Weighted cluster bounds for the Hubbard model on a chain with four-rings and four sites per cell at n = 1

Spin-½ electrons move on an infinite one-dimensional lattice with sites A, B, C and D in each cell. Each cell's bonds, with the far end's cell offset in brackets, are of four types:
  α: A–B
  β: B–D
  γ: C–D
  δ: A–B(1), B–A(1)
Coordination numbers are 3 for A, 4 for B, 1 for C, and 2 for D.

  H = −Σ_bonds t T_ij + Σ_sites (U/2) q_i²,

with T_ij = Σ_σ (c†_iσ c_jσ + h.c.) and q_i = n_i − 1. Here t = 1 and U = 1. There is n = 1 electron per site, and e is the ground-state energy per site. How well do clusters of 2 to 8 sites, and stars, bound e from below?

Bounds are rounded outwards (lower ones down, upper ones up), and levels are rounded down unless marked “about”; a tiny safety margin can shift even round values. Unless stated otherwise, gaps and percentages come from the printed numbers.

Single bonds. Sharing each site's terms equally among its bonds writes H as a sum of two-site operators h.
  α, 1 per cell (1 = A, 2 = B): h = −T_12 + (1/6) q_1² + 0.125 q_2². With N = 0 to 4 electrons the lowest levels are 7/24, 7/48 − (1/48)√2305 ≥ −0.8544, −1.8595, 7/48 − (1/48)√2305 ≥ −0.8544 and 7/24.
  β, 1 per cell (1 = B, 2 = D): h = −T_12 + 0.125 q_1² + 0.25 q_2². The levels are 0.375, 0.1875 − 0.0625√257 ≥ −0.8145, 0.1875 − 0.0625√1033 ≥ −1.8213, 0.1875 − 0.0625√257 ≥ −0.8145 and 0.375.
  γ, 1 per cell (1 = C, 2 = D): h = −T_12 + 0.5 q_1² + 0.25 q_2². The levels are 0.75, 0.375 − 0.125√65 ≥ −0.6328, 0.375 − 0.125√265 ≥ −1.6599, 0.375 − 0.125√65 ≥ −0.6328 and 0.75.
  δ, 2 per cell (1 = A, 2 = B): the same h as α.
The minima add, so e ≥ [−1.8595 − 1.8213 − 1.6599 + 2 × (−1.8595)]/4 ≥ −2.2650.

Stars. Give each site its own terms and half of each of its bonds. Its neighbours then enter through a single orbital 2, with hopping ½√(Σt²).
  A: Σt² = 3 × 1², so h = −√0.75 T_12 + 0.5 q_1², with lowest level −1.5 at N = 2.
  B: Σt² = 4 × 1², so h = −T_12 + 0.5 q_1², with lowest level 0.25 − 0.25√65 ≥ −1.7656 at N = 2.
  C: Σt² = 1², so h = −0.5 T_12 + 0.5 q_1², with lowest level 0.25 − 0.25√17 ≥ −0.7808 at N = 2.
  D: Σt² = 2 × 1², so h = −√0.5 T_12 + 0.5 q_1², with lowest level 0.25 − 0.25√33 ≥ −1.1862 at N = 2.
So e ≥ [−1.5000 − 1.7656 − 0.7808 − 1.1862]/4 ≥ −1.3082.

Upper bounds come from trial states. Uncorrelated sites, filled at random so as to minimize just the on-site terms, have energy 0. A Hartree–Fock state (local spins up to 0.04, hardly any net spin) gives e ≤ −1.0804. Matrix-product states of bond dimension 16, 40 and 100 give e ≤ −1.0095, −1.0582 and −1.0853. A gap is the distance from a lower bound to −1.0853, relative to the energy 1.0853 gained over the uncorrelated sites.

Anderson's clusters. Averaging a ground state over the lattice's symmetries keeps its energy and gives equivalent terms equal means. So if a cluster operator h has the same total coefficient, for each type of term, as one cell of H, then 4e = ⟨h⟩, which is at least the lowest level λ of h over all sectors of particle number and Sᶻ. Particle–hole symmetry makes a chemical potential unnecessary. A cluster's means refer to the lowest state of h, or to a mixture if there are several. Several clusters (I, II, …) may share h, and then their λ add. In equal sharing, each of them counts once for every symmetric copy that it has per cell. The table gives the lower bound on e when each total is shared equally, and when the shares are optimized. Sites are named by position, so B1 is site B of cell 1.
row | sites | shape | bonds | largest sector | equal weights | optimized | gap | seconds
(a) | A0 B0 D0; B0 C0 D0; A0 B0 A1 | path; path; path | 1α 1β; 1β 1γ; 1α 1δ | 9 | −1.7194 | −1.6038 | 48% | 0.1
(b) | B0 C0 D0; A0 B0 B1 | path; path | 1β 1γ; 1α 1δ | 9 | −1.6243 | −1.6053 | 48% | <0.1
(c) | A0 B0 C0 D0; A0 B0 A1 B1 | path; 4-ring | 1α 1β 1γ; 2α 2δ | 36 | −1.6042 | −1.4889 | 37% | <0.1
(d) | A0 B0 C0 D0; A0 B1 C1 D1 | path; path | 1α 1β 1γ; 1β 1γ 1δ | 36 | −1.8308 | −1.8308 | 69% | <0.1
(e) | A0 B0 C0 D0 A1 | tree | 1α 1β 1γ 1δ | 100 | −1.4827 | −1.4641 | 35% | <0.1
(f) | A0 B0 C0 D0 A1 B1 | 4-ring, two dangling sites | 2α 1β 1γ 2δ | 400 | −1.3952 | −1.3617 | 25% | 0.2
(g) | A0 A1 B1 C1 D1 A2 | tree | 1α 1β 1γ 2δ | 400 | −1.2494 | −1.2494 | 15% | 0.1
(h) | A0 B0 C0 D0 A1 B1 D1 | 4-ring, three dangling sites | 2α 2β 1γ 2δ | 1225 | −1.3904 | −1.3610 | 25% | 1
(i) | A0 B0 A1 B1 C1 D1 A2 | 4-ring, three dangling sites | 2α 1β 1γ 3δ | 1225 | −1.2685 | −1.2136 | 12% | 1
(j) | A0 B0 A1 B1 C1 D1 A2 B2 | two 4-rings, two dangling sites | 3α 1β 1γ 4δ | 4900 | −1.2830 | −1.2024 | 11% | 9
With equal weights (d), (h), (i) and (j) each lose to some smaller cluster. Optimized, (i) with 7 sites beats every equal-weight row. At equal size, optimized (g) beats (f) despite having fewer bonds.

Number the sites as listed, from 1. Row (a) has bonds α 12, β 23 in I, β 13, γ 23 in II and α 12, δ 23 in III. Its optimized weights round to
  h on I = 0, so it is unused.
  h on II = −T_13 − T_23 − 0.35 q_1² + 0.5 q_2² + 0.5 q_3².
  h on III = −T_12 − 2 T_23 − 0.03 q_1² + 0.53 q_3² + 0.85 q_2².
With 0, 1, 2, … electrons the lowest levels are about 0.000, 0.000, 0.000, 0.000, 0.000, 0.000, 0.000 on I; 0.65, −1.11, −2.548, −2.571, −2.548, −1.11, 0.65 on II; 1.35, −1.54, −3.844, −3.845, −3.844, −1.54, 1.35 on III. The proved minima give e ≥ [−0.0001 − 2.5706 − 3.8448]/4 ≥ −1.6039. A separate certificate, not shown, has less rounded coefficients, and its own minima over all particle numbers give −1.6038.

Row (e) has bonds α 12, β 24, γ 34, δ 25. Its optimized weights round to
  h = −T_12 − T_24 − T_34 − 2 T_25 − 0.03 q_1² + 0.53 q_5² + 0.5 q_2² + 0.5 q_3² + 0.5 q_4².
The levels are about 2.00, −0.96, −3.61, −4.90, −5.855, −5.857, −5.855, −4.90, −3.61, −0.96, 2.00. The proved minimum gives e ≥ −5.8567/4 ≥ −1.4642. A separate certificate with less rounded coefficients gives −1.4641.

Row (f) has bonds α 12 56, β 24, γ 34, δ 16 25. Its optimized weights round to
  h = −0.54 T_12 − 0.46 T_56 − T_24 − T_34 − 0.13 T_16 − 1.87 T_25 + 0.5 q_5² + 0.5 q_2² + 0.5 q_3² + 0.5 q_4².
The levels are about 2.00, −0.76, −3.22, −4.48, −5.443, −5.447, −5.450, −5.447, −5.443, −4.48, −3.22, −0.76, 2.00. The proved minimum gives e ≥ −5.4505/4 ≥ −1.3627. A separate certificate with less rounded coefficients gives −1.3617.

Row (i) has bonds α 12 34, β 46, γ 56, δ 14 23 47. In its certificate, h is the sum over rows of the coefficient times the average of the operators.
operators | equal share | mean at equal shares (uncertified) | optimized coefficient, rounded
T_ij on α bonds, total −1:
  T_12 | 1/2 | 0.86 | −0.26
  T_34 | 1/2 | 0.37 | −0.74
T_ij on δ bonds, total −2:
  T_14 | 1/3 | 0.87 | −1.03
  T_23 | 1/3 | 1.60 | −0.22
  T_47 | 1/3 | 1.49 | −0.75
q_i² on A, total 0.5:
  q_1² | 1/3 | 0.30 | 0.16
  q_3² | 1/3 | 0.39 | 0.01
  q_7² | 1/3 | 0.42 | 0.33
q_i² on B, total 0.5:
  q_2² | 1/2 | 0.44 | −0.06
  q_4² | 1/2 | 0.46 | 0.56
The terms that leave no choice add −T_46 − T_56 + 0.5 q_5² + 0.5 q_6².
The levels are about 2.00, −0.34, −2.44, −3.52, −4.39, −4.68, −4.824, −4.854, −4.824, −4.68, −4.39, −3.52, −2.44, −0.34, 2.00. The proved minimum gives e ≥ −4.8543/4 ≥ −1.2136. Equal weights let ⟨T_23⟩ exceed ⟨T_14⟩ by 0.73, and the optimum brings both to about 1.17.

Reweighting (i) gains 0.0549, or 30% of its gap at equal weights. By the unrounded bounds of separate runs, reweighting only T_ij gives 87% of that gain and only q_i² gives 7%.

The gap 0.1283 of (i) splits among the terms of H by the difference of their uncertified means:
term | coefficient per site | mean in the bound | in the best trial state | part of the gap
T_ij on α bonds | −0.25 | 0.7681 | 0.6894 | 0.020
T_ij on β bonds | −0.25 | 0.7593 | 0.8354 | −0.019
T_ij on γ bonds | −0.25 | 1.7916 | 1.7389 | 0.013
T_ij on δ bonds | −0.5 | 1.1703 | 0.9515 | 0.109
q_i² on A | 0.125 | 0.3650 | 0.4131 | 0.006
Three smaller terms, not listed, make up −0.001.

Result: −1.2024 ≤ e ≤ −1.0853, a gap of 11%. The lower bound comes from row (j), by a separate certificate that is not shown.